A local energy with a node for a sextic potential on the half-line

(a) A particle on the half-line x > 0, with ψ(0) = 0, has H = −d²/dx² + V with V = 2x⁶ − x⁴/2 + x²/2 (ħ²/2m = 1). E₀ < E₁ < … are its levels. Bound the excited level E₁.
(b) As in (a), with V = 2x⁶ − 4x⁴ + x²/2.

Bounds are rounded outwards (lower ones down, upper ones up). Gaps and percentages come from the rounded numbers as printed.

(a) Writing ψ = xf(x) makes f a radial function in 3 dimensions, with ∇²f = f″ + 2f′/x and weight x².

Let ξ = P exp(−∫W dx) have one node in x > 0. States that vanish at ξ's node form a subspace of codimension one, on which Barta's argument works on each side, so E₁ ≥ inf U with U = Hξ/ξ = V + div W − W² + (2WP′ − ∇²P)/P and div W = W′ + 2W/x. W is chosen to cancel the pole, and primes mean d/dx.

Take P = x² − 1/2 and W = 3x. Then
  2WP′ − ∇²P = 12x² − 6 = 12(x² − 1/2)
  V + div W − W² = 2x⁶ − x⁴/2 − 17x²/2 + 9
  U = 2x⁶ − x⁴/2 − 17x²/2 + 21
  U − 67/5 = 2x⁶ − x⁴/2 − 17x²/2 + 38/5 = 2x²(x² − 5/4)² + (9/2)(x² − 31/24)² + 59/640 ≥ 0
so E₁ ≥ 67/5 = 13.4.

Upper bound. The eigenvalues of H on any two-dimensional subspace, its Ritz values, lie above E₀ and E₁ in turn. Take φ = e^(−7x²/4) and the orthogonal χ = (x² − 3/7)φ. Matrix elements are taken as (g, Hh) = ∫(g′h′ + Vgh). Averaging over the normalized φ², ⟨xⁿ⁺²⟩/⟨xⁿ⟩ = (n + 3)/7, so ⟨x²⟩ = 3/7, ⟨x⁴⟩ = 15/49, ⟨x⁶⟩ = 15/49, ⟨x⁸⟩ = 135/343 and ⟨x¹⁰⟩ = 1485/2401. Then
  (φ, Hφ) = ⟨2x⁶ − x⁴/2 + 51x²/4⟩ = 30/49 − 15/98 + 153/28 = 1161/196
  (φ, Hχ) = ⟨2x⁸ − 19x⁶/14 + 363x⁴/28 − 349x²/28⟩ = 270/343 − 285/686 + 5445/1372 − 1047/196 = −687/686
  (χ, Hχ) = ⟨2x¹⁰ − 31x⁸/14 + 2655x⁶/196 − 1226x⁴/49 + 2419x²/196⟩ = 2970/2401 − 4185/4802 + 39825/9604 − 18390/2401 + 7257/1372 = 10287/4802
  ‖χ‖² = ⟨x⁴ − 6x²/7 + 9/49⟩ = 15/49 − 18/49 + 9/49 = 6/49
The Ritz values solve (E − 1161/196)(E − 3429/196) = 157323/19208, so E₀ ≤ 2295/196 − √((81/14)² + 157323/19208) < 5.3 and E₁ ≤ 2295/196 + √((81/14)² + 157323/19208) < 18.2.

So 13.4 ≤ E₁ ≤ 18.2, a gap of 39% of the spacing E₁ − E₀ (12.4). Numerically (uncertified) E₁ ≈ 17.54. On the same scale the lower bound misses it by 33%, and the upper by 5.3%.

(b) Take P = x² − 1 and W = 3x/2. Then
  2WP′ − ∇²P = 6x² − 6 = 6(x² − 1)
  V + div W − W² = 2x⁶ − 4x⁴ − 7x²/4 + 9/2
  U = 2x⁶ − 4x⁴ − 7x²/4 + 21/2
  U − 28/5 = 2x⁶ − 4x⁴ − 7x²/4 + 49/10 = 2x²(x² − 3/2)² + 2(x² − 25/16)² + 11/640 ≥ 0
so E₁ ≥ 28/5 = 5.6.

Take P = x² − 5/6 and W = 3x³/4 + 47x/40. Then
  2WP′ − ∇²P = 3x⁴ + 47x²/10 − 6 = (3x² + 36/5)(x² − 5/6)
  V + div W − W² = 23x⁶/16 − 461x⁴/80 + 4591x²/1600 + 141/40
  U = 23x⁶/16 − 461x⁴/80 + 9391x²/1600 + 429/40
  U − 429/40 = 23x⁶/16 − 461x⁴/80 + 9391x²/1600 = (23/16)x²(x² − 461/230)² + 217x²/2300 ≥ 0
so E₁ ≥ 429/40 > 10.72.

Take P = x² − 5/6 and W = 5x³/6 + 16x/15 + 7/(216x). Then
  2WP′ − ∇²P = 10x⁴/3 + 64x²/15 − 317/54 = (10x²/3 + 317/45)(x² − 5/6)
  V + div W − W² = 47x⁶/36 − 52x⁴/9 + 56293x²/16200 + 1268/405 + 1463/(46656x²)
  U = 47x⁶/36 − 52x⁴/9 + 110293x²/16200 + 4121/405 + 1463/(46656x²)
  x²(U − 11) = 47x⁸/36 − 52x⁶/9 + 110293x⁴/16200 − 334x²/405 + 1463/46656 = (47/36)(x⁴ − 104x²/47 + 3/20)² + 4589x⁴/190350 + 17x²/405 + 289/145800 ≥ 0
so E₁ ≥ 11.

Upper bound. Take φ = e^(−3x²/2) and the orthogonal χ = (x² − 1/2)φ. Averaging over the normalized φ², ⟨xⁿ⁺²⟩/⟨xⁿ⟩ = (n + 3)/6, so ⟨x²⟩ = 1/2, ⟨x⁴⟩ = 5/12, ⟨x⁶⟩ = 35/72, ⟨x⁸⟩ = 35/48 and ⟨x¹⁰⟩ = 385/288. Then
  (φ, Hφ) = ⟨2x⁶ − 4x⁴ + 19x²/2⟩ = 35/36 − 5/3 + 19/4 = 73/18
  (φ, Hχ) = ⟨2x⁸ − 5x⁶ + 23x⁴/2 − 43x²/4⟩ = 35/24 − 175/72 + 115/24 − 43/8 = −14/9
  (χ, Hχ) = ⟨2x¹⁰ − 6x⁸ + 14x⁶ − 45x⁴/2 + 99x²/8⟩ = 385/144 − 35/8 + 245/36 − 75/8 + 99/16 = 23/12
  ‖χ‖² = ⟨x⁴ − x² + 1/4⟩ = 5/12 − 1/2 + 1/4 = 1/6
The Ritz values solve (E − 73/18)(E − 23/2) = 392/27, so E₀ ≤ 70/9 − √((67/18)² + 392/27) = 70/9 − √9193/18 < 2.46 and E₁ ≤ 70/9 + √((67/18)² + 392/27) = 70/9 + √9193/18 < 13.11.

So 11.00 ≤ E₁ ≤ 13.11, a gap of 22% of the spacing E₁ − E₀ (9.47). Numerically (uncertified) E₁ ≈ 11.765. On the same scale the lower bounds 5.60, 10.72 and 11.00 miss it by 65%, 11% and 8.1%, and the upper by 14%.